Two bosons and an impurity in a one-dimensional trap

Two identical bosons A of mass 1 and an atom B of mass 3 move on a continuous line, each in a harmonic trap with ħ = ω = 1. Pairs repel by gδ(x − x′), with g(AA) = 0.5 and g(AB) = 0.5. E is the lowest level of odd parity of the internal motion, without the centre of mass's ½.

Bounds are rounded outwards (lower ones down, upper ones up). Gaps come from the printed numbers.

In mass-scaled coordinates this is a plane oscillator, where a pair of reduced mass μ makes a δ line of strength γ = g√μ: 0.5√(1/2) = 0.35355 for AA and 0.5√(3/4) = 0.43301 for AB. Each ordering fills a wedge of angle φ, with cos²φ = (1/2) × (3/4)/1² = 3/8 (52.24°) for AAB and cos²φ = (3/4) × (3/4)/3² = 1/16 (75.52°) for ABA. Free levels are 2, 4, 4, 6, 6, 6, 8, 8, …, and hard cores on all three pairs give 1 + 180°/52.24° in AAB, so 2 ≤ E ≤ 4.446.

In the free state with (1, 0) quanta along and across AA, √π V = 0.35355 + 2 × 0.43301 × 3/8 ≈ 0.678, so first order estimates 2 + 0.678/√π = 2.383.

Weinstein weakens each line by letting it act on only n Hermite modes. With G their free resolvent, each negative eigenvalue of 1/γ + G(ε) is a level lifted above ε. Take ε = 2.34 and the mode x exp(−x²/2), which leaves 0.84 for the motion across. On one line G = Γ(−0.17)/2Γ(0.33) = −1.23000. Between lines whose directions differ by θ, √π G = Σⱼ C(2j, j) 4⁻ʲ cos²ʲ⁻¹θ (cos²θ − 2j sin²θ)/(2j + 2 − ε):
AA and AB, θ = 52.24°: √(3/8) × [−1/0.34 − (7/16)/1.66 − (153/512)/3.66 − (1215/8192)/5.66 − 0.0667/7.66 + …], so the whole series gives G = −1.14905
AB and the other AB, θ = 180° − 75.52°: −√(1/16) × [−1/0.34 − (29/32)/1.66 − (177/2048)/3.66 − 0.00679/5.66 − 0.000497/7.66 + …], so G = 0.49536.
On AA and the normalized sum of the AB modes (whose coupling to AA gains √2), 1/γ + G = [[2.82843 − 1.23000, −1.62500], [−1.62500, 2.30940 − 1.23000 + 0.49536]], with eigenvalues −0.038 and 3.21. Of one free level under 2.34, none can stay, so E ≥ 2.34. At 2.39, [[1.818, −1.445], [−1.445, 1.744]] lifts zero of one, too few.

Rayleigh–Ritz with polynomials in each wedge's polar coordinates gives upper bounds. Gaps are relative to the shift from 2, about 0.345.
n | trial functions | lower | upper | gap | time
1 | 4 | 2.344 | 2.363 | 5.5% | 0.14 s
2 | 12 | 2.34533 | 2.34565 | 0.093% | 0.15 s
4 | 40 | 2.345436 | 2.345455 | 0.0055% | 0.19 s
8 | 84 | 2.3454510 | 2.3454537 | 0.00078% | 0.21 s
16 | 180 | 2.34545322 | 2.34545366 | 0.00013% | 0.37 s
So 2.34545322 ≤ E ≤ 2.34545366. Eight modes give 2.151 without AA (whose trial ⟨V⟩ is 0.170) and 2.174 without AB (whose trial ⟨V⟩ is 0.141).

The same methods enclose the other low levels of this symmetry.
level | free | bounds (lower at n = 8) | all cores hard
second | 4 | [4.299971, 4.299979] | 1 + 360°/75.52° ≈ 5.767 in ABA
third | 4 | [4.344560, 4.344562] | 3 + 180°/52.24° ≈ 6.446 in AAB
fourth | 6 | [6.101621, 6.101622] | 3 + 360°/75.52° ≈ 7.767 in ABA
fifth | 6 | [6.273662, 6.273676] | 1 + 360°/52.24° ≈ 7.891 in AAB
sixth | 6 | [6.326945, 6.326947] | 5 + 180°/52.24° ≈ 8.446 in AAB

Scaling all couplings:
g(AA), g(AB) | lower at n = 16 | upper
0.05, 0.05 | 2.0378748 | 2.0378749
0.25, 0.25 | 2.1817290 | 2.1817291
1, 1 | 2.6258584 | 2.6258607
5, 5 | 3.660453 | 3.660466